Ground state of 17 particles with the Riesz repulsion 1/r² on a spherical cap

17 identical classical particles lie on the part z ≥ 1/2 of the sphere ρ² + z² = 1 (ρ is the distance from the z axis). Each of the 136 pairs adds v = 1/r², with r the straight-line distance. Enclose the lowest energy E₀ over all configurations.

Bounds, including the cost of any other n, are rounded outwards (lower ones down, upper ones up). Gaps come from the printed bounds.

The tangent in r² at r = 1.26 gives v ≥ 1.2597 − 0.39676r² (rounded outwards). All points lie in a ball of squared radius 0.75, so Σ_pairs r² ≤ 216.75, and E₀ ≥ 85. A regular 17-gon at ρ = 0.86 has the distances 0.316, 0.621, 0.905, 1.159, 1.373, 1.54, 1.654, 1.713. Unrounded, they give v = 10.01, 2.590, 1.220, 0.7448, 0.5308, 0.4218, 0.3654, 0.3409, so E₀ ≤ 275.9.

The best of 600 numerical descents (point group Cs), with its particles grouped by place on the meridian, and with distances and energies from the unrounded positions:
particles | ρ | z | azimuths φ (°) | nearest r | Σv within
5 | 0.46 | 0.888 | 18 90 162 234 306 | 0.54 | 23.662
12 | 0.866 | 0.5 | 0 30 60 90 120 150 180 210 240 270 300 330 | 0.446 | 95.339
Pairs between rows add 77.292. The total, verified and rounded up, gives E₀ ≤ 196.293.

Let K(x, x′) = Σ_m K_m(s, s′) cos m(φ − φ′), s being the place on the meridian. If each K_m is a positive semidefinite form in a few functions of s, then Σ_ij K, with i = j included, is a sum of squares. Subtracting it and sharing the one-body terms among the pairs gives E₀ ≥ 136 min [v − 2K(x, x′) + W(x) + W(x′)] with W = −K(x, x)/16. With functions adapted to the trial configuration above, a semidefinite program picks K at sampled positions, and the minimum is then bounded rigorously on small cells that cover all positions. Its dual, the relaxed optimum, is a pair distribution that no configuration need have. The table gives its (uncertified) particle count and mean z in zones cut midway between the rows above. Gaps are relative to 17a|v′(a)| = 170, with a = 0.447 the median nearest distance.
functions for m = 0, 1, … | relaxed optimum | lower bound | gap | seconds
3 2 1 1 | 1.68 at 0.96, 15.32 at 0.5 | 145.9 | 30% | 7.0
4 2 2 2 1 1 | 3.43 at 0.92, 13.57 at 0.5 | 177.8 | 11% | 5.9
6 4 3 3 3 2 1 1 1 | 4.81 at 0.89, 12.19 at 0.5 | 193.76 | 1.5% | 7.3
7 6 5 5 4 4 3 3 2 2 1 1 1 | 5 at 0.89, 12 at 0.5 | 196.233 | 0.035% | 8.1
10 8 7 7 6 6 5 5 5 4 4 3 3 2 2 1 1 1 | 5 at 0.89, 12 at 0.5 | 196.244 | 0.029% | 11

A harmonic costs nothing on a thin ring where its own sum vanishes. On the trial's largest row, the unrounded angles give Σ_ij cos m(φ − φ′) = 0, 2×10⁻⁵, 4×10⁻⁷, 5×10⁻⁹, 0.004, 0, 0.01, 2×10⁻⁸, 3×10⁻⁶, 0.0004, 4×10⁻⁹, 143.95, 3×10⁻⁹, 0.001 for m = 1 to 14. Most of the best kernel's gap of 0.049 is lost in passing from sampled positions to whole cells.

The number n of particles with z > cos(23π/96) ≈ 0.73 is 5 in the trial and 5 in the best kernel's relaxed optimum. Once n is fixed, pairs with two, one or no particles there can have separate minima. For n = 5 a new kernel gives 10 × 1.276178 + 60 × 1.453213 + 66 × 1.459039 ≥ 196.251. One more kernel is made for n = 0 to 4 together and one for n = 6 to 17 together (41 s in all), and each n takes the best bound from any kernel, the earlier ones included:
n | E, at least
0 to 2 | 205.498
3 | 202.919
4 | 199.145
5 | 196.251
6 | 197.421
7 | 198.971
8 to 17 | 198.533
Every ground state thus has n = 5, and any other n costs at least 1.1 more. In all, 196.251 ≤ E₀ ≤ 196.293, a gap of 0.025% against the tangent's 65%.